An entropy bound for a polygonal well

A particle in the plane has H = −∇² + N² (ħ²/2m = 1), where N = max[y − 2x, −x − y, 3x − y, 2x + y]. Enclose its lowest energy E₀.

Bounds are rounded outwards (lower ones down, upper ones up). Percentage gaps come from the rounded numbers as printed.

Cut the polygon N ≤ 1 into triangles from the origin. The polygon's sides are
  y − 2x = 1 from (0, 1) to (−2/3, −1/3): area 1/3, |∇N|² = 5
  −x − y = 1 from (−2/3, −1/3) to (0, −1): area 1/3, |∇N|² = 2
  3x − y = 1 from (0, −1) to (2/5, 1/5): area 1/5, |∇N|² = 10
  2x + y = 1 from (2/5, 1/5) to (0, 1): area 1/5, |∇N|² = 5
So its area is A = 1/3 + 1/3 + 1/5 + 1/5 = 16/15, and |∇N|² has the mean μ = (5/3 + 2/3 + 2 + 1)/(16/15) = 5.

The logarithmic Sobolev inequality and Gibbs's principle give βE₀ ≥ 2 + ln(πβ/Z) for every β > 0, where Z = ∫exp(−βN²) = A/β. The best β makes the right side 2. The logarithmic Sobolev bound is E₀ ≥ 2√(π/A) = 2√(15π/16) = √15·√π/2 > 3.43.

The state exp(−aN²/2) has the energy μa + 1/a. The best width of the trial state gives E₀ ≤ 2√μ = 2√5 < 4.48.

So 3.43 ≤ E₀ ≤ 4.48, a gap of 23% of the upper bound. A grid gives about 3.73 (uncertified).